Certifying the spin gap of 1,4-dihydro-1,4-azaborine in the Hubbard model

The molecule is C₄H₆BN, with the SMILES B1C=CNC=C1. Its six heavy atoms, numbered in that order, have one π orbital each, and the six bonds are 1–2–3–4–5–6 and 1–6. The Hamiltonian is H = −t Σ hᵢⱼ + Σ εᵢnᵢ + U Σ nᵢ↑nᵢ↓, where hᵢⱼ = Σσ (c†ᵢσ cⱼσ + h.c.) hops along a bond. Here t = 1 and U = 2, so energies are in units of t. The site energy εᵢ is 2 on boron 1, −2.5 on nitrogen 4, and 0 elsewhere.

For six π electrons in this finite lattice model, E(S) is the lowest energy with total spin S. Which spin lies lowest, and by how much?

Bounds are rounded outwards (lower ones down, upper ones up, after a tiny safety margin that can shift even round values). Gaps and percentages come from the rounded numbers.

The Hückel levels are −3.202, −1.061, −1, 0.937, 1 and 2.827, so six free electrons close a shell below a gap of 1.937. Atom by atom, the frontier orbitals are (0, 0.50, 0.50, 0, −0.50, −0.50) at −1 and (0.38, 0.20, −0.57, 0.33, −0.57, 0.20) at 0.937.

S | multiplets | free electrons | E(S) ≤ (numerical eigenvector)
0 | 175 | −10.53 | −7.322
1 | 189 | −8.59 | −5.852
2 | 35 | −6.53 | −4.565
3 | 1 | −0.50 | −0.499

The trial states suggest Δ = E(1) − E(0) ≈ 1.470, but a positive lower bound on Δ needs a lower bound on E(1) above −7.322. We minimize ⟨H⟩ over moments for which ⟨A†B⟩ is a positive semidefinite matrix, and verify the dual solution in interval arithmetic. The sector enters as ⟨A†Z⟩ = 0 for Z = Σnᵢ − 6 and the total Sᶻ − S and S⁺, which annihilate a multiplet's top state. Moments are averaged over the symmetry (2↔6, 3↔5). Rung 0 draws A and B from 1, cᵢσ, nᵢ, nᵢ↑nᵢ↓, cᵢ↑cᵢ↓ and the spins Sᵢ, and each later rung adds a family, all together with adjoints, spin-rotated images and i ↔ j.

rung | added | moments | seconds | E(0) ≥ | E(1) ≥ | Δ ≥ | Δ ≤
0 | – | 69 and 123 | 0.2 | −9.142 | −7.217 | 0.105 | 3.290
1 | nᵢ↓cᵢ↑ on the 6 atoms | 94 and 173 | 0.2 | −7.448 | −6.328 | 0.994 | 1.596
2 | Sᶻᵢcⱼ↑ + S⁻ᵢcⱼ↓ on the 6 bonds | 173 and 339 | 0.5 | −7.369 | −6.063 | 1.259 | 1.517
3 | Sᶻᵢcₖ↑ + S⁻ᵢcₖ↓ on the 6 pairs i, k two bonds apart | 287 and 611 | 1.5 | −7.348 | −6.039 | 1.283 | 1.496
4 | c†ⱼ↓cᵢ↑cᵢ↓ on the 6 bonds | 428 and 913 | 3.1 | −7.344 | −6.020 | 1.302 | 1.492
5 | nᵢcⱼ↑ on the 6 bonds | 611 and 1281 | 7.0 | −7.331 | −5.987 | 1.335 | 1.479
6 | c†c and cc on all 15 pairs (the D, Q and G conditions) | 691 and 1513 | 9.3 | −7.329 | −5.870 | 1.452 | 1.477

Rung 0 is the first to prove Δ > 0, and the last bracket is 1.7% as wide as the expected gap. For the other spins, rung 0 without the condition on S⁺ gives E(S) ≥ −5.035 for all S ≥ 2. So the ground state is a singlet, and these bounds put every other spin at least 1.452 higher. Here the sectors are small enough for verified Cholesky factorizations of H − E. With the numerical eigenvectors they give −7.3228 ≤ E(0) ≤ −7.3227 and −5.8528 ≤ E(1) ≤ −5.8527, so 1.4699 ≤ Δ ≤ 1.4701. The differences of each rung's two lower bounds, 1.120, 1.306, 1.309, 1.324, 1.344 and 1.459 from rung 1 on, are only estimates. At rung 6, a rotation-invariant mixture with only ⟨S²⟩ ≥ 2 has 691 moments and gives E(1) ≥ −6.491, a loss of 0.621. Keeping Sᶻ = 1 but dropping the condition on S⁺ gives −5.870, with no loss at these digits.

Some uncertified moments at rung 6, beside the symmetry-averaged trial states', are:

moment | S = 0, optimum | S = 0, trial | S = 1, optimum | S = 1, trial
⟨Sᶻ₁⟩ | 0.000 | 0.000 | 0.042 | 0.057
⟨Sᶻ₂⟩ | 0.000 | 0.000 | 0.213 | 0.183
⟨Sᶻ₃⟩ | 0.000 | 0.000 | 0.246 | 0.258
⟨Sᶻ₄⟩ | 0.000 | 0.000 | 0.041 | 0.060
⟨h₁₂⟩ | 0.982 | 0.981 | 0.826 | 0.847
⟨h₂₃⟩ | 1.496 | 1.501 | 0.804 | 0.836
⟨h₃₄⟩ | 0.927 | 0.924 | 0.696 | 0.601
electrons per orbital at −1.061 | 1.944 | 1.946 | 1.632 | 1.643
electrons per orbital at −1.000 | 1.927 | 1.930 | 1.306 | 1.295
electrons per orbital at 0.937 | 0.055 | 0.053 | 0.513 | 0.697
electrons per orbital at 1.000 | 0.071 | 0.068 | 0.546 | 0.360